Onsager's bound for Sg

In atomic units and in the continuum, 106 electrons around a fixed charge 106 have H = Σ (pᵢ²/2 − 106/rᵢ) + Σ 1/rᵢⱼ, with 5565 pairs. Bound the lowest energy E.

Final and intermediate bounds are rounded outwards (lower ones down, upper ones up), with their coefficients rounded in the safe direction. Gaps and percentages come from the printed numbers.

1. Bare shells. The repulsion is positive and can be dropped. The levels −5618/n², with 2n² places each, fill as 2, 8, 18, 32, 46, so E ≥ −5618·(2 + 8/4 + 18/9 + 32/16 + 46/25) ≥ −55290.

2. Screened shells. Let v = δ/(e^(δr) − 1). Lowering the centrifugal 1/r² to v² + δv makes −106v solvable (Eckart), with levels −(106/n − nδ/2)²/2 for all ℓ < n. Once n²δ ≥ 212 a level counts as 0, which is higher. Their filled sum is at least
S = −(106 − δ/2)² − 4(53 − δ)² − 9(106/3 − 3δ/2)² − 16(53/2 − 2δ)² − 23(21.2 − 5δ/2)² = −55281.12 + 5618δ − 929δ²/4.
A cloud with potential Q(1/r − v) turns p²/2 − 106/r into Q/106 of the screened operator plus 1 − Q/106 of the bare one, and each is filled separately.

3. One kernel for everything. The kernel w = 1/r − v has a positive Fourier transform (Mathieu's inequality), and w(0) = δ/2. So the w-energy of 106 unit charges and a central −Q, self-energies included, isn't negative: Σ 1/rᵢⱼ ≥ QΣ w(rᵢ) − (106 + Q²)δ/4. Here and below, the rows show the best Q from a scan of integers, and a few others.
Q = 53: E ≥ (1/2)S − (1/2)·55290 − (106/4 + 2809/4)δ ≥ −55290 + 2080δ − 116.2δ², at least −45990 for δ = 9.
Q = 71: E ≥ (71/106)S − (35/106)·55290 − (106/4 + 5041/4)δ ≥ −55290 + 2476δ − 155.6δ², at least −45450 for δ = 8.
Q = 106: E ≥ S − (106/4 + 11236/4)δ ≥ −55290 + 2782δ − 232.3δ², at least −46970 for δ = 6.

4. Onsager's inequality. The kernel (1 − e^(−μr))/r < 1/r is positive definite, and completing its square about a potential u(r)/r with u(0) = 0 gives Σ 1/rᵢⱼ ≥ Σ u(rᵢ)/rᵢ − ½∫(u′² + u″²/μ²)dr − 53μ. For u = Q(1 − rv) the integral term is Q²(δ + δ³/(5μ²))(15 − π²)/36, and (15 − π²)/36 < 1/7. The best μ/δ is near (2Q²/1855)^(1/3).
Q = 53, μ = 1.4δ: E ≥ (1/2)S − (1/2)·55290 − (2809/7 + 2809/(35·1.4²) + 106·1.4/2)δ ≥ −55290 + 2292δ − 116.2δ², at least −43990 for δ = 9.9.
Q = 79, μ = 1.9δ: E ≥ (79/106)S − (27/106)·55290 − (6241/7 + 6241/(35·1.9²) + 106·1.9/2)δ ≥ −55290 + 3145δ − 173.1δ², at least −41010 for δ = 9.1.
Q = 106, μ = 2.3δ: E ≥ S − (11236/7 + 11236/(35·2.3²) + 106·2.3/2)δ ≥ −55290 + 3830δ − 232.3δ², at least −39510 for δ = 8.2.

5. A trial state. For this bound, take the filling 1s² 2p⁶ 2s² 3d¹⁰ 3s² 3p⁶ 4f¹⁴ 4s² 4p⁶ 4d¹⁰ 5g¹⁸ 5s² 5p⁶ 5d¹⁰ 5f¹⁰, which needn't be the atom's own. Average over determinants and drop exchange. By Newton's theorem each pair repels by at most ⟨1/r⟩ of its later member, so each subshell sees a point charge Z* and can be hydrogenic. Within a nodeless one there is a further factor 1 − C(4n, 2n)/16ⁿ, at most 5/8 for 1s, 0.73 for 2p, 0.78 for 3d, 0.81 for 4f and 0.83 for 5g. Some combination of hydrogenic 4f and 5f is orthogonal to the 4f already chosen, and serves as 5f with energy at most −Z*²/50; likewise for 2s, 3s, 3p, 4s, 4p, 4d, 5s, 5p and 5d.
1s²: Z* = 106 − 5/16 = 105.6875, energy −2·105.6875²/2 ≤ −11169
2p⁶: Z* = 106 − 2 − 2.5·0.73 = 102.175, energy −6·102.175²/8 ≤ −7829
2s²: Z* = 106 − 8 − 0.5 = 97.5, energy −2·97.5²/8 ≤ −2376
3d¹⁰: Z* = 106 − 10 − 4.5·0.78 = 92.49, energy −10·92.49²/18 ≤ −4752
3s²: Z* = 106 − 20 − 0.5 = 85.5, energy −2·85.5²/18 ≤ −812
3p⁶: Z* = 106 − 22 − 2.5 = 81.5, energy −6·81.5²/18 ≤ −2214
4f¹⁴: Z* = 106 − 28 − 6.5·0.81 = 72.735, energy −14·72.735²/32 ≤ −2314
4s²: Z* = 106 − 42 − 0.5 = 63.5, energy −2·63.5²/32 ≤ −252
4p⁶: Z* = 106 − 44 − 2.5 = 59.5, energy −6·59.5²/32 ≤ −663
4d¹⁰: Z* = 106 − 50 − 4.5 = 51.5, energy −10·51.5²/32 ≤ −828
5g¹⁸: Z* = 106 − 60 − 8.5·0.83 = 38.945, energy −18·38.945²/50 ≤ −546
5s²: Z* = 106 − 78 − 0.5 = 27.5, energy −2·27.5²/50 ≤ −30
5p⁶: Z* = 106 − 80 − 2.5 = 23.5, energy −6·23.5²/50 ≤ −66
5d¹⁰: Z* = 106 − 86 − 4.5 = 15.5, energy −10·15.5²/50 ≤ −48
5f¹⁰: Z* = 106 − 96 − 4.5 = 5.5, energy −10·5.5²/50 ≤ −6.0
The sum is −33905, and rounding up, E ≤ −33900.

Result: −39510 ≤ E ≤ −33900. Relative to the trial state's total binding, 33900, the gaps are 63.1% (no repulsion), 34.1% (Onsager, one kernel) and 16.5% (Onsager). Screening with Q = 106 closes 73.8% of the first gap.

Uncertified slack: at Q = 106 and δ = 8.2 the true one-particle levels are 1s² −5192, 2s² −1004, 2p⁶ −998, 3s² −265, 3p⁶ −260, 3d¹⁰ −249, 4s² −51, 4p⁶ −47, 4d¹⁰ −37, 4f¹⁴ −22, 5s² −0.25, with 44 left near zero. They sum to about −24022, against S ≈ −24830, so step 2 loses 808. A numerical mean field with exchange gives −35925, which is 2025 below the trial bound. That leaves 2777 of the gap 5610 to Onsager's step and that estimate's own error.

Second case. Onsager's bound for Nh⁷⁺. 106 electrons around a fixed charge 113 have H = Σ (pᵢ²/2 − 113/rᵢ) + Σ 1/rᵢⱼ, with 5565 pairs.

1. Bare shells. The levels −12769/(2n²), with 2n² places each, fill as 2, 8, 18, 32, 46, so E ≥ −(12769/2)·(2 + 8/4 + 18/9 + 32/16 + 46/25) ≥ −62830.

2. Screened shells. Their filled sum is at least
S = −(113 − δ/2)² − 4(113/2 − δ)² − 9(113/3 − 3δ/2)² − 16(113/4 − 2δ)² − 23(22.6 − 5δ/2)² = −62823.48 + 5989δ − 929δ²/4.

3. Onsager's inequality. The kernel (1 − e^(−μr))/r < 1/r is positive definite, and completing its square about a potential u(r)/r with u(0) = 0 gives Σ 1/rᵢⱼ ≥ Σ u(rᵢ)/rᵢ − ½∫(u′² + u″²/μ²)dr − 53μ. The best μ/δ is near (2Q²/1855)^(1/3).
Q = 53, μ = 1.4δ: E ≥ (53/113)S − (60/113)·62830 − (2809/7 + 2809/(35·1.4²) + 106·1.4/2)δ ≥ −62830 + 2292δ − 109.0δ², at least −50810 for δ = 11.
Q = 79, μ = 1.9δ: E ≥ (79/113)S − (34/113)·62830 − (6241/7 + 6241/(35·1.9²) + 106·1.9/2)δ ≥ −62830 + 3145δ − 162.4δ², at least −47610 for δ = 9.7.
Q = 106, μ = 2.3δ: E ≥ (106/113)S − (7/113)·62830 − (11236/7 + 11236/(35·2.3²) + 106·2.3/2)δ ≥ −62830 + 3830δ − 217.9δ², at least −46010 for δ = 8.8.
Q = 113, μ = 2.4δ: E ≥ S − (12769/7 + 12769/(35·2.4²) + 106·2.4/2)δ ≥ −62830 + 3974δ − 232.3δ², at least −45840 for δ = 8.6.

4. A trial state.
1s²: Z* = 113 − 5/16 = 112.6875, energy −2·112.6875²/2 ≤ −12698
2p⁶: Z* = 113 − 2 − 2.5·0.73 = 109.175, energy −6·109.175²/8 ≤ −8939
2s²: Z* = 113 − 8 − 0.5 = 104.5, energy −2·104.5²/8 ≤ −2730
3d¹⁰: Z* = 113 − 10 − 4.5·0.78 = 99.49, energy −10·99.49²/18 ≤ −5499
3s²: Z* = 113 − 20 − 0.5 = 92.5, energy −2·92.5²/18 ≤ −950
3p⁶: Z* = 113 − 22 − 2.5 = 88.5, energy −6·88.5²/18 ≤ −2610
4f¹⁴: Z* = 113 − 28 − 6.5·0.81 = 79.735, energy −14·79.735²/32 ≤ −2781
4s²: Z* = 113 − 42 − 0.5 = 70.5, energy −2·70.5²/32 ≤ −310
4p⁶: Z* = 113 − 44 − 2.5 = 66.5, energy −6·66.5²/32 ≤ −829
4d¹⁰: Z* = 113 − 50 − 4.5 = 58.5, energy −10·58.5²/32 ≤ −1069
5g¹⁸: Z* = 113 − 60 − 8.5·0.83 = 45.945, energy −18·45.945²/50 ≤ −759
5s²: Z* = 113 − 78 − 0.5 = 34.5, energy −2·34.5²/50 ≤ −47
5p⁶: Z* = 113 − 80 − 2.5 = 30.5, energy −6·30.5²/50 ≤ −111
5d¹⁰: Z* = 113 − 86 − 4.5 = 22.5, energy −10·22.5²/50 ≤ −101
5f¹⁰: Z* = 113 − 96 − 4.5 = 12.5, energy −10·12.5²/50 ≤ −31
The sum is −39464, and rounding up, E ≤ −39460.

Result: −45840 ≤ E ≤ −39460. Relative to the trial state's total binding, 39460, the gaps are 59.2% (no repulsion) and 16.2% (Onsager). Screening with Q = 113 closes 72.7% of the first gap.

Uncertified slack: at Q = 113 and δ = 8.6 the true one-particle levels are 1s² −5908, 2s² −1147, 2p⁶ −1141, 3s² −307, 3p⁶ −301, 3d¹⁰ −289, 4s² −61, 4p⁶ −56, 4d¹⁰ −46, 4f¹⁴ −29, 5s² −0.61, with 44 left near zero. They sum to about −27591, against S ≈ −28495, so step 2 loses 904. A numerical mean field with exchange gives −41796, which is 2336 below the trial bound. That leaves 3140 of the gap 6380 to Onsager's step and that estimate's own error.